Overlapping pair projectors on a graph of six sites and seven bonds

Each site has d states, and Pᵢⱼ projects two sites on the pair state (i,j) = Σₖ|kk⟩/√d. Enclose the lowest eigenvalue E₀ of
  (a) H = −3P₁₂ − 3P₁₃ − 2P₂₄ − 2P₃₅ − 2P₄₅ − 2P₄₆ − 2P₅₆, with d = 3
  (b) H = −P₁₂ − P₁₃ − P₂₄ − P₃₅ − P₄₅ − P₄₆ − P₅₆, with d = 3
  (c) H = −3P₁₂ − P₁₃ − P₂₄ − P₃₅ − P₄₅ − 3P₄₆ − 4P₅₆, with d = 5
  (d) H = −P₁₂ − P₁₃ − 4P₂₄ − P₃₅ − P₄₅ − 4P₄₆ − 4P₅₆, with d = 4

Bounds, including intermediate ones, are rounded outwards (lower ones down, upper ones up). Percentages come from the rounded numbers as printed.

(a) Giving each term its own lowest eigenvalue, E₀ ≥ −16. Two projectors that share a site obey PP′P = P/d², so their ranges overlap by 1/d. Divide each bond's coupling into weights w for its two ends. Around one site, Σ wP is then at most the top eigenvalue of the Gram matrix with diagonal w and other entries √(ww′)/d. That matrix is diagonal plus rank one, so a number λ, no less than any w, is at least that eigenvalue if Σ w/(dλ − (d − 1)w) ≤ 1. Split −H into the left sides of
  3P₁₂ + 3P₁₃ ≤ 4, as 3/6 + 3/6 = 1
  2P₂₄ + P₄₅ + 2P₄₆ ≤ 2.91, as 2/4.73 + 1/6.73 + 2/4.73 ≤ 0.9943
  2P₃₅ + P₄₅ + 2P₅₆ ≤ 2.91, as 2/4.73 + 1/6.73 + 2/4.73 ≤ 0.9943
So E₀ ≥ −9.82.

For an upper bound, take 2a + 2b + c with a = (1,2)(3,5)(4,6), b = (1,3)(2,4)(5,6), c = (1,2)(3,4)(5,6). Two such products, drawn together, form loops, and overlap by d^(loops − pairs). Pᵢⱼ multiplies that by 1 if i and j are an odd number of steps apart on a loop, by 1/d if an even number, and by 1/d² if on different loops. So
  ⟨a|H|a⟩ = −(7 + 9/9) = −8
  ⟨a|b⟩ = 1/9, ⟨a|H|b⟩ = −(1/9)(14 + 2/3) = −44/27
  ⟨a|c⟩ = 1/3, ⟨a|H|c⟩ = −(1/3)(9 + 2/3 + 5/9) = −92/27
  ⟨b|H|b⟩ = −(7 + 9/9) = −8
  ⟨b|c⟩ = 1/3, ⟨b|H|c⟩ = −(1/3)(10 + 6/9) = −32/9
  ⟨c|H|c⟩ = −(5 + 11/9) = −56/9
and ⟨H⟩ = [4·(−8) + 8·(−44/27) + 4·(−92/27) + 4·(−8) + 4·(−32/9) − 56/9]/[4 + 8·(1/9) + 4·(1/3) + 4 + 4·(1/3) + 1] = −1000/113 ≤ −8.8495.

Hence −9.82 ≤ E₀ ≤ −8.8495, a gap of 14% of the trial energy's depth below the spectrum's mean (at −16/9). Numerically (uncertified) E₀ ≈ −9.2574, so the lower bound has 58% of the slack.

(b) Term by term, E₀ ≥ −7. Split −H into the left sides of
  P₁₂ + P₁₃ ≤ 4/3, as 1/2 + 1/2 = 1
  P₂₄ + (1/2)P₄₅ + P₄₆ ≤ 1.46, as 1/2.38 + 0.5/3.38 + 1/2.38 ≤ 0.9883
  P₃₅ + (1/2)P₄₅ + P₅₆ ≤ 1.46, as 1/2.38 + 0.5/3.38 + 1/2.38 ≤ 0.9883
So E₀ ≥ −319/75 ≥ −4.2534.

For an upper bound, take 2a + 2b + c with a = (1,2)(3,5)(4,6), b = (1,3)(2,4)(5,6), c = (1,2)(3,6)(4,5). So
  ⟨a|H|a⟩ = −(3 + 4/9) = −31/9
  ⟨a|b⟩ = 1/9, ⟨a|H|b⟩ = −(1/9)(6 + 1/3) = −19/27
  ⟨a|c⟩ = 1/3, ⟨a|H|c⟩ = −(1/3)(4 + 1/3 + 2/9) = −41/27
  ⟨b|H|b⟩ = −(3 + 4/9) = −31/9
  ⟨b|c⟩ = 1/9, ⟨b|H|c⟩ = −(1/9)(5 + 2/3) = −17/27
  ⟨c|H|c⟩ = −(2 + 5/9) = −23/9
and ⟨H⟩ = [4·(−31/9) + 8·(−19/27) + 4·(−41/27) + 4·(−31/9) + 4·(−17/27) − 23/9]/[4 + 8·(1/9) + 4·(1/3) + 4 + 4·(1/9) + 1] = −19/5 = −3.8.

Hence −4.2534 ≤ E₀ ≤ −3.8, a gap of 15% of the trial energy's depth below the spectrum's mean (at −7/9). Numerically E₀ ≈ −3.9884, so the lower bound has 58% of the slack.

(c) Term by term, E₀ ≥ −14. Split −H into the left sides of
  (3/2)P₁₂ + P₁₃ ≤ 1.6, as 1.5/2 + 1/4 = 1
  (3/2)P₁₂ + P₂₄ ≤ 1.6, as 1.5/2 + 1/4 = 1
  P₃₅ + P₄₅ + P₅₆ ≤ 1.4, as 1/3 + 1/3 + 1/3 = 1
  3P₄₆ + 3P₅₆ ≤ 3.6, as 3/6 + 3/6 = 1
So E₀ ≥ −41/5 = −8.2.

For an upper bound, take a + b with a = (1,2)(3,4)(5,6), b = (1,2)(3,5)(4,6). So
  ⟨a|H|a⟩ = −(7 + 7/25) = −182/25
  ⟨a|b⟩ = 1/5, ⟨a|H|b⟩ = −(1/5)(11 + 1/5 + 2/25) = −282/125
  ⟨b|H|b⟩ = −(7 + 7/25) = −182/25
and ⟨H⟩ = [−182/25 + 2·(−282/125) − 182/25]/[1 + 2·(1/5) + 1] = −596/75 ≤ −7.9466.

Hence −8.2 ≤ E₀ ≤ −7.9466, a gap of 3.4% of the trial energy's depth below the spectrum's mean (at −14/25).

(d) Term by term, E₀ ≥ −16. Split −H into the left sides of
  (1/2)P₁₂ + P₁₃ ≤ 1.06, as 0.5/2.74 + 1/1.24 ≤ 0.9890
  (1/2)P₁₂ + (1/2)P₂₄ ≤ 0.625, as 0.5/1 + 0.5/1 = 1
  (7/2)P₂₄ + (1/2)P₄₅ + (5/2)P₄₆ ≤ 3.95, as 3.5/5.3 + 0.5/14.3 + 2.5/8.3 ≤ 0.9966
  P₃₅ + (1/2)P₄₅ + (3/2)P₅₆ ≤ 1.71, as 1/3.84 + 0.5/5.34 + 1.5/2.34 ≤ 0.9951
  (3/2)P₄₆ + (5/2)P₅₆ ≤ 2.7, as 1.5/6.3 + 2.5/3.3 ≤ 0.9957
So E₀ ≥ −10.045.

For an upper bound, take 4a + b with a = (1,3)(2,4)(5,6), b = (1,3)(2,5)(4,6). So
  ⟨a|H|a⟩ = −(9 + 7/16) = −151/16
  ⟨a|b⟩ = 1/4, ⟨a|H|b⟩ = −(1/4)(13 + 1/4 + 2/16) = −107/32
  ⟨b|H|b⟩ = −(5 + 11/16) = −91/16
and ⟨H⟩ = [16·(−151/16) + 8·(−107/32) − 91/16]/[16 + 8·(1/4) + 1] = −2935/304 ≤ −9.6546.

Hence −10.045 ≤ E₀ ≤ −9.6546, a gap of 4.5% of the trial energy's depth below the spectrum's mean (at −1). Numerically E₀ ≈ −9.7113, so the lower bound has 85% of the slack.